Casimir bounds for spins 1/2 on an 11-site fragment of the honeycomb lattice

All 11 sites have spin s = 1/2. H = Σ J Sᵢ·Sⱼ over 11 bonds:
J = 1 on 1–4, 2–5, 3–4, 3–6, 4–7, 5–6, 5–8, 6–9, 7–10, 9–10, 10–11
Bound E₀, the lowest of its 2048 energies, by splitting H into solvable pieces.

Bounds are rounded outwards (lower ones down, upper ones up). Gaps, the slack and its shares come from the printed numbers.

If H is a sum of pieces, E₀ is at least the sum of their lowest eigenvalues. S(A) sums the spins on the sites A, so S(A)² = Σ s(s+1) + 2Σ Sᵢ·Sⱼ. Two such spins of sizes a and b, coupled to c (written a ⊗ b → c), have S(A)·S(B) = [c(c+1) − a(a+1) − b(b+1)]/2. Images are under the 4 symmetries generated by (1 11)(3 9)(4 10) and (2 8).

Minimizing each bond, E₀ ≥ −11×(1/2)×(1/2 + 1) = −8.25. That would need S₄·S(1,3,7) = −3×0.75 = −2.25, below its minimum −1.25.

A star is a site with some of its neighbours. A linear program shares the couplings among stars:
  S₄·S(1,3,7) ≥ −(1/2)×(3/2 + 1) = −1.25; likewise S₁₀·S(7,9,11)
  S₆·S(3,5,9) ≥ −(1/2)×(3/2 + 1) = −1.25
  S₅·S(2,8) ≥ −(1/2)×(1 + 1) = −1
So E₀ ≥ −2×1.25 − 1.25 − 1 = −4.75.

Any state's mean energy bounds E₀ from above. A collinear state with 2, 4, 6, 8, 10 down satisfies every bond and gives −11×0.25 = −2.75. In a coupled state Sᵢ acts as gᵢS(A) (projection theorem), with g = 1 at first. Joining A to B adds the energy K times the product S(A)·S(B), where K = Σ J gᵢgⱼ over the bonds between them:
  Align S(2,8) to 1: g = 1/2.
  Align S(3,9) to 1: g = 1/2.
  S(2,8) with S₅, 1 ⊗ 1/2 → 1/2: product (0.75 − 2 − 0.75)/2 = −1, K = 2×1×(1/2) = 1, energy −1; g scales by (2 − 1)/0.75 = 4/3 and −1/3.
  S(2,5,8) with S₁₀, 1/2 ⊗ 1/2 → 1: product (2 − 0.75 − 0.75)/2 = 0.25, K = 0, energy 0; g scales by 1/2 and 1/2.
  S(3,9) with S₆, 1 ⊗ 1/2 → 1/2: product (0.75 − 2 − 0.75)/2 = −1, K = 2×1×(1/2) = 1, energy −1; g scales by (2 − 1)/0.75 = 4/3 and −1/3.
  S(3,6,9) with S₇, 1/2 ⊗ 1/2 → 1: product (2 − 0.75 − 0.75)/2 = 0.25, K = 0, energy 0; g scales by 1/2 and 1/2.
  S(2,5,8,10) with S₁₁, 1 ⊗ 1/2 → 1/2: product (0.75 − 2 − 0.75)/2 = −1, K = 1×(1/2) = 0.5, energy −0.5; g scales by (2 − 1)/0.75 = 4/3 and −1/3.
  S(2,5,8,10,11) with S(3,6,7,9), 1/2 ⊗ 1 → 1/2: product (0.75 − 0.75 − 2)/2 = −1, K = 1×(−2/9)×(−1/6) + 1×(1/2)×(2/3) + 1×(1/3)×(2/3) = 16/27, energy −16/27; g scales by (0.75 − 1)/0.75 = −1/3 and 4/3.
  S₁ with S(2,3,5…11), 1/2 ⊗ 1/2 → 1: product (2 − 0.75 − 0.75)/2 = 0.25, K = 0, energy 0; g scales by 1/2 and 1/2.
  S(1,2,3,5…11) with S₄, 1 ⊗ 1/2 → 1/2: product (0.75 − 2 − 0.75)/2 = −1, K = 1×(1/2) + 1×(2/9) + 1×(1/3) = 19/18, energy −19/18.
So E₀ ≤ −2×1 − 0.5 − 16/27 − 19/18 = −112/27, with S = 1/2.

method | certified E₀ | relative gap to −4.4742
11 bonds | ≥ −8.2500 | 84%
+ 19 stars | ≥ −4.7500 | 6.2%
+ mixtures of S(A)², S(B)², S(A)·S(B) on pairs, ≤ 6 connected sites, stars or bicliques (0.1 s) | ≥ −4.7500 | 6.2%
SDP, ⟨O†O⟩ ≥ 0 for O linear in the spins (28 moments, <0.1 s) | ≥ −8.2501 | 84%
SDP, O quadratic (400 moments, 0.3 s) | ≥ −4.4991 | 0.56%
collinear | ≤ −2.7500 | 39%
coupled | ≤ −4.1481 | 7.3%
diagonalization (blocks ≤ 165, <0.1 s) | −4.4743 to −4.4742 | 0

Uncertified ⟨Sᵢ·Sⱼ⟩, averaged over images, in the ground state (coupled state in brackets): −0.480 (−0.500) on 1–4, −0.474 (−0.500) on 2–5, −0.344 (−0.222) on 3–4, −0.443 (−0.500) on 3–6, −0.372 (−0.333) on 4–7, −0.250 (−0.037) on 5–6. The last split's slack, −4.4742 + 4.75 = 0.2758, divides among its pieces by how far their means in that state (from unrounded correlations) exceed their minima:
piece | mean | minimum | share with images
S₆·S(3,5,9) | −1.135 | −1.25 | 42%
S₄·S(1,3,7) | −1.1956 | −1.25 | 39%
S₅·S(2,8) | −0.948 | −1 | 19%

Diagonalization finds S = 1/2 for the ground state. It puts other total spins, led by 3/2, above −4.3866, so at least 0.0876 higher.